NO¹⁴⁺ at a bond length of 4, lowest δ state: bounding the mean distance from the nucleus of charge 8 from both sides by a moment bootstrap

An electron moves around two fixed nuclei on the z axis: A, of charge 8, at z = −2, and B, of charge 7, at z = 2. Its distances are a from A and b from B. E is the lowest level with angular momentum 2 about the z axis. In atomic units, without the constant Coulomb energy between A and B,
  H = −∇²/2 + V, with V = −8/a − 7/b.
Take it as known from a trial state that E ≤ −5.27509. The trial state's other means are not bounds, however. The task is to bound the mean distance from the nucleus of charge 8 in the exact state, without a basis set.

The configurations are |a − b| ≤ 4 ≤ a + b. Let c = (a² + b² − 16)/(2ab), the cosine of the angle between the directions to A and B. The lowest state is unique and has no nodes beyond those that its symmetry forces, so it is χ times a function of a and b, where χ = (x + iy)². As ∇²χ = 0, ∇²(χf) = χΔf, where Δf = ∇²f + 2∇χ·∇f/χ. Then
  |∇a|² = 1, |∇b|² = 1, ∇a·∇b = c, Δa = 6/a, Δb = 6/b.
The quantity to bound is the mean of O = a. In the trial state, which comes from a large variational calculation, this mean is about 1.32 (computed).

Let ψ be the lowest state, ⟨X⟩ the mean of X with weight |ψ|², and g = ∇ ln(ψ/χ). For any function f, ⟨f(H − E)⟩ = 0, which after integrating by parts reads
  ⟨f|g|²/2 + f(V − E) − Δf/4⟩ = 0.
For any vector field Y, integrating by parts gives
  ⟨Y·g + div Y/2⟩ = 0,
where div includes the weight |χ|², so that div(h∇v) = ∇h·∇v + hΔv. Here Y and ∇f must stay bounded near the charges, have no jumps, and grow at most like a power, so that no boundary term is left. The bootstrap keeps a few of these identities, forgets that they come from a wave function, and allows any probability distribution of the configuration and of g that satisfies them. The bound is the most extreme mean of any allowed distribution. An identity that this distribution already satisfies can't improve it alone. One that it violates may not either, if other distributions tie with it. To prove a bound, add the identities with multipliers, so that f and Y become sums. Completing the square in g gives
  ⟨f(V − E) − Δf/4 + div Y/2 − |Y|²/(2f)⟩ ≤ 0, provided that f ≥ 0.
As f ≥ 0, this stays true with E raised to −5.27509. Call the function in these brackets U. Then if O + U ≥ C everywhere, ⟨O⟩ ≥ C, and if O − U ≤ C everywhere, ⟨O⟩ ≤ C. “Proved” means that this was verified rigorously for all configurations by Bernstein subdivision. Proved bounds are rounded outwards. Limits are for ε → 0⁺, and a vanishing probability can still add to a mean that is large there. The distributions are rounded, so they meet even the kept identities only to within about 3% of their terms.

Each round scans a list of 27 simple identities (26 for the upper bound) for single additions, taking each f with its matching Y. It also looks for groups, by adding all the identities up to some degree and, if they gain, dropping the least useful in turn. It sets aside additions that gain too little, are numerically doubtful, or would bring more than 6 new identities or 14 in all. Of the rest it keeps the one with the largest estimate of ln(old gap/new gap)/(n + 1), even if another has a better bound. Here n is the number of identities added, and the gap is to the trial state's mean of O. Any other additions shown are picked afterwards, and only if their bounds are worse and don't nearly tie. The tests on the distributions also come afterwards, and play no part in the choice.

First the lower bound. Start with (1), (2) and (3):
  (1) f = 1: ⟨|g|²⟩/2 − 8⟨1/a⟩ − 7⟨1/b⟩ − E = 0.
  (2) Y = ∇a: ⟨∇a·g⟩ + 3⟨1/a⟩ = 0.
  (3) Y = ∇b: ⟨∇b·g⟩ + 3⟨1/b⟩ = 0.
With f = 0.008 and Y = 0.06∇a + 0.02∇b, ⟨O⟩ ≥ 0.32 is proved.

Round 1. Some of the candidate identities:
  (4) f = b²: ⟨b²|g|²⟩/2 − 7/2 − 8⟨b²/a⟩ − 7⟨b⟩ − E⟨b²⟩ = 0.
  (5) Y = b²∇a: ⟨b²∇a·g⟩ + 3⟨b²/a⟩ + ⟨bc⟩ = 0.
  (6) Y = b²∇b: ⟨b²∇b·g⟩ + 4⟨b⟩ = 0.
  (7) f = b: ⟨b|g|²⟩/2 − 3⟨1/b⟩/2 − 7 − 8⟨b/a⟩ − E⟨b⟩ = 0.
  (8) Y = b∇a: ⟨b∇a·g⟩ + 3⟨b/a⟩ + ⟨c⟩/2 = 0.
  (9) f = a: ⟨a|g|²⟩/2 − 3⟨1/a⟩/2 − 8 − 7⟨a/b⟩ − E⟨a⟩ = 0.
  (10) Y = a∇a: ⟨a∇a·g⟩ + 7/2 = 0.
  (11) Y = a∇b: ⟨a∇b·g⟩ + 3⟨a/b⟩ + ⟨c⟩/2 = 0.
Adding identities to those kept so far would give (computed):
  (4), (5) and (6): ⟨O⟩ ≥ 1.04
  (9), (10) and (11): ⟨O⟩ ≥ 0.86
  (7), (8) and (9): ⟨O⟩ ≥ 1.23
Keep (7), (8) and (9). Leaving one of them out would give, for example (computed):
  (7) and (8) alone: ⟨O⟩ ≥ 1.08
  (7) and (9) alone: ⟨O⟩ ≥ 0.65
With f = 0.36 − 0.085a + 0.705b and Y = (2.3b − 0.7)∇a + 0.93∇b, ⟨O⟩ ≥ 1.222 is proved.
The allowed distribution with the smallest ⟨O⟩ is about this one (computed), which no wave function has:
  probability 0.972 at a = 1.05, b = 4.02 (on the side of A), with g = −2.75∇a − 0.3∇b
  probability 0.023 at a = 6.6, b = 2.6 (on the axis, on the side of B), with g = −3.24∇a − 0.57∇b
  probability 0.005 at a = 3.5, b = 0.5 (between A and B, on the side of B), with g = −1.08∇a − 2.24∇b
  probability 0.039ε at a = 1/ε + 4, b = 1/ε (far away, on the axis, on the side of B), with g = −3.71∇a

Round 2. Some of the candidate identities, tested on this distribution with E = −5.27509:
  (12) Y = b∇b: ⟨b∇b·g⟩ + 7/2 = 0.
    Here the left side is −3.16 + 3.50 ≈ 0.34.
  (13) f = a³: ⟨a³|g|²⟩/2 − 6⟨a⟩ − 7⟨a³/b⟩ − 8⟨a²⟩ − E⟨a³⟩ = 0.
    Here the left side tends to +∞.
  (14) Y = a³∇a: ⟨a³∇a·g⟩ + 9⟨a²⟩/2 = 0.
    Here the left side tends to −∞.
  (15) Y = a³∇b: ⟨a³∇b·g⟩ + 3⟨a³/b⟩ + 3⟨a²c⟩/2 = 0.
    Here the left side tends to −∞.
  (10) as above.
    Here the left side is −3.56 + 3.50 ≈ −0.06.
  (11) as above.
    Here the left side is −1.47 + 1.04 + 0.08 ≈ −0.35.
  (4) as above.
    Here the left side tends to +∞.
  (5) as above.
    Here the left side tends to −∞.
  (6) as above.
    Here the left side tends to −∞.
Adding identities to those kept so far would give (computed):
  (12): ⟨O⟩ ≥ 1.228
  (13), (14) and (15): ⟨O⟩ ≥ 1.256
  (10): ⟨O⟩ ≥ 1.228
  (11): ⟨O⟩ ≥ 1.233
  (4), (5) and (6): ⟨O⟩ ≥ 1.230
Keep (13), (14) and (15). With f = 0.477 − 0.11a + 0.61b + 0.0005a³ and Y = (−0.27 + 2b − 0.001a³)∇a + 0.82∇b, ⟨O⟩ ≥ 1.254 is proved.
The allowed distribution with the smallest ⟨O⟩ is about this one (computed), which no wave function has:
  probability 0.726 at a = 1.08, b = 3.92 (on the side of A), with g = −2.75∇a − 0.3∇b
  probability 0.18 at a = 2.1, b = 4.7 (on the side of A), with g = −2.93∇a − 0.26∇b
  probability 0.056 at a = 0.36, b = 4.36 (on the axis, on the side of A), with g = −2.73∇a − 0.26∇b
  probability 0.035 at a = 1.65, b = 2.35 (between A and B, on the side of A), with g = −2.56∇a − 0.47∇b
  probability 0.003 at a = 3.3, b = 0.7 (between A and B, on the side of B), with g = −1.96∇a − 1.47∇b

Round 3. Some of the candidate identities, tested on this distribution with E = −5.27509:
  (11) as above.
    Here the left side is −0.993 + 0.971 + 0.080 ≈ 0.058.
  (10) as above.
    Here the left side is −3.52 + 3.50 ≈ −0.02.
Adding identities to those kept so far would give (computed):
  (11): ⟨O⟩ ≥ 1.259
  (10): ⟨O⟩ ≥ 1.262
  (10) and (11): ⟨O⟩ ≥ 1.288
Keep (10) and (11). With f = 2.5543 − 0.726a + 0.668b + 0.0055a³ and Y = (5.63 − 1.7a + 2b + 0.008a³)∇a + (0.797 + 0.4a − 0.022a³)∇b, ⟨O⟩ ≥ 1.286 is proved.
The allowed distribution with the smallest ⟨O⟩ is about this one (computed), which no wave function has:
  probability 0.433 at a = 1.7, b = 4.45 (on the side of A), with g = −2.7∇a − 0.32∇b
  probability 0.35 at a = 0.97, b = 3.37 (on the side of A), with g = −2.61∇a − 0.28∇b
  probability 0.18 at a = 0.67, b = 4.67 (on the axis, on the side of A), with g = −2.67∇a − 0.2∇b
  probability 0.037 at a = 2.62, b = 2.75 (on the side of A), with g = −2.64∇a − 0.56∇b

Round 4. Some of the candidate identities, tested on this distribution with E = −5.27509:
  (16) Y = ab∇b: ⟨ab∇b·g⟩ + 7⟨a⟩/2 + ⟨bc⟩/2 = 0.
    Here the left side is −5.28 + 4.53 + 0.51 ≈ −0.24.
  (12) as above.
    Here the left side is −3.94 + 3.50 ≈ −0.44.
Adding identities to those kept so far would give (computed):
  (16): ⟨O⟩ ≥ 1.2911
  (12): ⟨O⟩ ≥ 1.2934
Keep (12). With f = 3.0589 − 0.923a + 0.45b + 0.01a³ and Y = (6.94 − 2.2a + 1.4b + 0.026a³)∇a + (0.801 + 0.3a − 0.03b − 0.0247a³)∇b, ⟨O⟩ ≥ 1.292 is proved.

Now the upper bound. Start with (1), (2) and (3).
No bound is found with these alone, so the search first adds (9) and (11).
With f = 0.002 + 0.417a and Y = 0.26∇a + (a − 0.1)∇b, ⟨O⟩ ≤ 3.2 is proved.
The allowed distribution with the largest ⟨O⟩ is about this one (computed), which no wave function has:
  probability 0.972 at a = 3.27, b = 7.27 (on the axis, on the side of A), with g = −0.19∇a − 2.32∇b
  probability 0.021 at a = 0.045, b = 3.955 (between A and B, on the side of A), with g = −12.5∇a + 2.6∇b
  probability 0.007 at a = 0.035, b = 3.965 (between A and B, on the side of A), with g = −15.7∇a + 3.9∇b
  probability 0.51ε at a = 4 + ε, b = ε (at B), with g = −0.16∇a − 2.34∇b

Round 1. Some of the candidate identities, tested on this distribution with E = −5.27509:
  (4) as above.
    Here the left side is 220 − 4 − 209 − 50 + 273 ≈ 230.
  (5) as above.
    Here the left side is −136 + 78 + 7 ≈ −51.
  (6) as above.
    Here the left side is −122 + 29 ≈ −93.
  (12) as above.
    Here the left side is −15.9 + 3.5 ≈ −12.4.
  (17) f = ab: ⟨ab|g|²⟩/2 − 3⟨a/b⟩/2 − 3⟨b/a⟩/2 − 7⟨a⟩ − 8⟨b⟩ − ⟨c⟩/2 − E⟨ab⟩ = 0.
    Here the left side is 73 − 4 − 7 − 22 − 57 − 0.5 + 122 ≈ 105.
  (18) Y = ab∇a: ⟨ab∇a·g⟩ + 7⟨b⟩/2 + ⟨ac⟩/2 = 0.
    Here the left side is −58.1 + 25.1 + 1.6 ≈ −31.4.
  (16) as above.
    Here the left side is −57.9 + 11.1 + 3.5 ≈ −43.3.
  (8) as above.
    Here the left side is −19.5 + 14.4 + 0.5 ≈ −4.6.
Adding identities to those kept so far would give (computed):
  (4), (5) and (6): ⟨O⟩ ≤ 2.35
  (12): ⟨O⟩ ≤ 2.99
  (16), (17) and (18): ⟨O⟩ ≤ 3.06
  (8) and (12): ⟨O⟩ ≤ 2.31
  (8): ⟨O⟩ ≤ 3.13
Keep (8) and (12). With f = 0.53 + 0.73a and Y = (0.16 + 0.8b)∇a + (2.1 + 1.7a − 0.8b)∇b, ⟨O⟩ ≤ 2.34 is proved.
The allowed distribution with the largest ⟨O⟩ is about this one (computed), which no wave function has:
  probability 0.569 at a = 1.3, b = 4.2 (on the side of A), with g = −2.38∇a − 0.64∇b
  probability 0.27 at a = 4.68, b = 1.26 (on the side of B), with g = −0.3∇a − 2.29∇b
  probability 0.083 at a = 3.1, b = 0.9 (between A and B, on the side of B), with g = −0.32∇a − 2.38∇b
  probability 0.078 at a = 0.55, b = 3.45 (between A and B, on the side of A), with g = −3.13∇a − 0.3∇b

Round 2. Some of the candidate identities, tested on this distribution with E = −5.27509:
  (13) as above.
    Here the left side is 96 − 14 − 175 − 62 + 166 ≈ 11.
  (14) as above.
    Here the left side is −46.7 + 34.6 ≈ −12.1.
  (15) as above.
    Here the left side is −75.4 + 75.0 + 4.8 ≈ 4.4.
  (10) as above.
    Here the left side is −3.71 + 3.50 ≈ −0.21.
  (4) as above.
    Here the left side is 40.3 − 3.5 − 76.2 − 21.5 + 60.5 ≈ −0.4.
  (5) as above.
    Here the left side is −29.1 + 28.6 + 0.6 ≈ 0.1.
  (6) as above.
    Here the left side is −12.3 + 12.3 ≈ 0.0.
  (7) as above.
    Here the left side is 10.7 − 0.7 − 7.0 − 19.4 + 16.2 ≈ −0.2.
  (17) as above.
    Here the left side is 16.9 − 2.2 − 3.6 − 16.1 − 24.6 − 0.09 + 26.8 ≈ −2.9.
  (18) as above.
    Here the left side is −10.7 + 10.8 + 0.4 ≈ 0.5.
  (16) as above.
    Here the left side is −8.25 + 8.06 + 0.30 ≈ 0.11.
Adding identities to those kept so far would give (computed):
  (13), (14) and (15): ⟨O⟩ ≤ 1.70
  (10): ⟨O⟩ ≤ 2.29
  (4), (5) and (6): no gain (meaning under about 1% of what is left to gain)
  (7): ⟨O⟩ ≤ 2.26
  (16), (17) and (18): no gain
Keep (13), (14) and (15). Leaving one of them out would give, for example (computed):
  (13) and (14) alone: no gain
With f = 1.208 + 0.11a + 0.054a³ and Y = (3 + 0.07b + 0.008a³)∇a + (0.88 + 0.2a − 0.24b + 0.16a³)∇b, ⟨O⟩ ≤ 1.72 is proved.
The allowed distribution with the largest ⟨O⟩ is about this one (computed), which no wave function has:
  probability 0.86 at a = 1.36, b = 3.95 (on the side of A), with g = −2.21∇a − 0.41∇b
  probability 0.089 at a = 4.13, b = 1.79 (on the side of B), with g = −0.67∇a − 2.3∇b
  probability 0.045 at a = 3.2, b = 6.4 (on the side of A), with g = −1.11∇a − 1.57∇b
  probability 0.006 at a = 3.85, b = 0.15 (between A and B, on the side of B), with g = −0.736∇a − 2.28∇b
  probability 0.06ε at a = ε, b = 4 + ε (at A), with g = −2.72∇a + 0.066∇b

Round 3. Some of the candidate identities, tested on this distribution with E = −5.27509:
  (16) as above.
    Here the left side is −7.25 + 5.96 + 0.38 ≈ −0.91.
  (19) Y = a²∇b: ⟨a²∇b·g⟩ + 3⟨a²/b⟩ + ⟨ac⟩ = 0.
    Here the left side is −6.21 + 5.75 + 0.36 ≈ −0.10.
  (7) as above.
    Here the left side is 10.5 − 0.5 − 7.0 − 22.9 + 20.3 ≈ 0.4.
Adding identities to those kept so far would give (computed):
  (16): ⟨O⟩ ≤ 1.64
  (19): no gain
  (7): ⟨O⟩ ≤ 1.63
Keep (7). With f = 0.37 + 0.09a + 0.4b + 0.067a³ and Y = (1.3 + b + 0.026a³)∇a + (0.4 + 0.04a + 0.01b + 0.19a³)∇b, ⟨O⟩ ≤ 1.65 is proved.
The allowed distribution with the largest ⟨O⟩ is about this one (computed), which no wave function has:
  probability 0.798 at a = 1.3, b = 3.84 (on the side of A), with g = −2.39∇a − 0.42∇b
  probability 0.093 at a = 3.98, b = 1.14 (on the side of B), with g = −0.754∇a − 2.32∇b
  probability 0.072 at a = 2.4, b = 6.4 (on the axis, on the side of A), with g = −1.98∇a − 0.783∇b
  probability 0.029 at a = 0.27, b = 4.27 (on the axis, on the side of A), with g = −2.65∇a − 0.22∇b
  probability 0.005 at a = 3.93, b = 1.12 (on the side of B), with g = −0.763∇a − 2.31∇b
  probability 0.003 at a = 5.6, b = 1.6 (on the axis, on the side of B), with g = −0.56∇a − 2.56∇b

Round 4. Some of the candidate identities, tested on this distribution with E = −5.27509:
  (20) f = a²: ⟨a²|g|²⟩/2 − 7/2 − 7⟨a²/b⟩ − 8⟨a⟩ − E⟨a²⟩ = 0.
    Here the left side is 11.0 − 3.5 − 12.9 − 13.0 + 18.0 ≈ −0.4.
  (21) Y = a²∇a: ⟨a²∇a·g⟩ + 4⟨a⟩ = 0.
    Here the left side is −6.31 + 6.50 ≈ 0.19.
  (19) as above.
    Here the left side is −5.89 + 5.51 + 0.29 ≈ −0.09.
  (10) as above.
    Here the left side is −3.46 + 3.50 ≈ 0.04.
  (5) as above.
    Here the left side is −38.2 + 36.8 + 0.7 ≈ −0.7.
  (18) as above.
    Here the left side is −13.3 + 13.2 + 0.1 ≈ 0.0.
Adding identities to those kept so far would give (computed):
  (19), (20) and (21): ⟨O⟩ ≤ 1.51
  (10): ⟨O⟩ ≤ 1.63
  (5): ⟨O⟩ ≤ 1.62
  (18): no gain
Keep (19), (20) and (21). Leaving one of them out would give, for example (computed):
  (20) and (21) alone: ⟨O⟩ ≤ 1.60
With f = −0.38 + 0.86a + 0.6b − 0.5a² + 0.174a³ and Y = (0.08 + 1.57b + 0.1a² + 0.04a³)∇a + (−0.08 + 1.8a − 0.005b − 1.3a² + 0.46a³)∇b, ⟨O⟩ ≤ 1.518 is proved.

Together, 1.292 ≤ ⟨O⟩ ≤ 1.518.